Anisotropic two-mode Rabi model with a Stark term: fourth level of a sector

A doublet (σz = ±1, σ₊ = σ₋† = |↑⟩⟨↓|) couples to untruncated oscillators a and b. In units of a's quantum,
H = a†a + b†b + 2.5σz + 0.1σz a†a + 0.4(abσ₊ + a†b†σ₋) + 0.6(a†b†σ₊ + abσ₋).
Enclose the fourth-lowest eigenvalue E among the states that H connects to |0,0,↓⟩ (no quanta in a, none in b).

Bounds are rounded outwards (lower ones down, upper ones up). Gaps come from the printed numbers.

abσ₊ annihilates |0,0,↓⟩, and a†b†σ₊ and a†b†σ₋ alternately generate |0,0,↓⟩, |1,1,↑⟩, |2,2,↓⟩, |3,3,↑⟩, |4,4,↓⟩, …. In this chain d(n) = ⟨n|H|n⟩ and β(n) = ⟨n−1|H|n⟩², counting sites from 0.
|2j,2j,↓⟩: d(2j) = 2j + 2j − 2.5 − 0.1(2j) = 3.8j − 2.5, β(2j) = 0.16(2j)².
|2j+1,2j+1,↑⟩: d(2j+1) = (2j+1) + (2j+1) + 2.5 + 0.1(2j+1) = 4.2j + 4.6, β(2j+1) = 0.36(2j+1)².
Thus d = −2.5, 4.6, 1.3, 8.8, 5.1, 13, 8.9, 17.2, … and β = 0, 0.36, 0.64, 3.24, 2.56, 9, 5.76, 17.64, ….

For any weight q > 0, a link can lower the energy by at most qψ(n)² + (β/q)ψ(n−1)², by a completed square. So H ≥ diag R, with R(n) = d(n) − q(n) − β(n+1)/q(n+1) and q(0) = 0. For the tail, q(2j) = 0.25(2j) and q(2j+1) = 2j+1 give
R(2j) = 3.8j − 2.5 − 0.25(2j) − 0.36(2j+1) = 2.58j − 2.86,
R(2j+1) = 4.2j + 4.6 − (2j+1) − 0.64(2j+2) = 0.92j + 2.32.
Beyond site 8, R(n) ≥ R(9) = 6 ≥ x = 4.807, so there the pivots of H − x, eliminated inwards by p(n) = d(n) − x − β(n+1)/p(n+1), are at least q(n). From q(9) = 9, rounding down:
p(8): 7.893 − 29.16/9 → 4.653
p(7): 12.393 − 10.24/4.653 → 10.192
p(6): 4.093 − 17.64/10.192 → 2.362
p(5): 8.193 − 5.76/2.362 → 5.754
p(4): 0.293 − 9/5.754 → −1.272
p(3): 3.993 + 2.56/1.272 → 6.005
p(2): −3.507 − 3.24/6.005 → −4.047
p(1): −0.207 + 0.64/4.047 → −0.049
p(0): −7.307 + 0.36/0.049 → 0.039
With three negative pivots, Sylvester's law of inertia allows at most three levels below x, so E ≥ 4.807.

Cutting the chain after site 8 can only raise each level (Ritz). At x = 4.809, rounding up:
p(8): 7.891 → 7.891
p(7): 12.391 − 10.24/7.891 → 11.094
p(6): 4.091 − 17.64/11.094 → 2.501
p(5): 8.191 − 5.76/2.501 → 5.888
p(4): 0.291 − 9/5.888 → −1.237
p(3): 3.991 + 2.56/1.237 → 6.061
p(2): −3.509 − 3.24/6.061 → −4.043
p(1): −0.209 + 0.64/4.043 → −0.05
p(0): −7.309 + 0.36/0.05 → −0.109
Four are negative, so E < 4.809.

Likewise, with more digits and enough sites to converge, for levels 1 to 5:
level | uncoupled | lower | upper
1 | −2.5 | −2.5517 | −2.5516
2 | 1.3 | 0.7019 | 0.7020
3 | 4.6 | 3.5665 | 3.5666
4 | 5.1 | 4.8075 | 4.8076
5 | 8.8 | 6.2970 | 6.2971
Levels 3 and 4 stay at least 1.24 apart.

Levels 3 to 5 have the mean spacing D ≈ 1.37. Each row is a separate certificate, whose pivots keep more digits than the worked ones.
last site kept | lower (pivots) | upper (chain cut there) | gap/D | time
3 | 2.30 (tail) | 9.22 | 5.1 | 3 ms
4 | 4.16 (tail) | 4.86 | 0.51 | 3 ms
6 | 4.8056 | 4.8089 | 0.0024 | 3 ms
8 | 4.80741 | 4.80761 | 1.5e-4 | 3 ms
11 | 4.8075193 | 4.8075214 | 1.5e-6 | 4 ms
13 | 4.807521019 | 4.807521057 | 2.8e-8 | 4 ms
(tail): set by the least R further out.

The uncertified eigenvector's largest weights are 94.5% on |1,1,↑⟩ and 3.7% on |2,2,↓⟩, with ⟨a†a⟩ ≈ 1.07, ⟨b†b⟩ ≈ 1.07 and ⟨σz⟩ ≈ 0.900.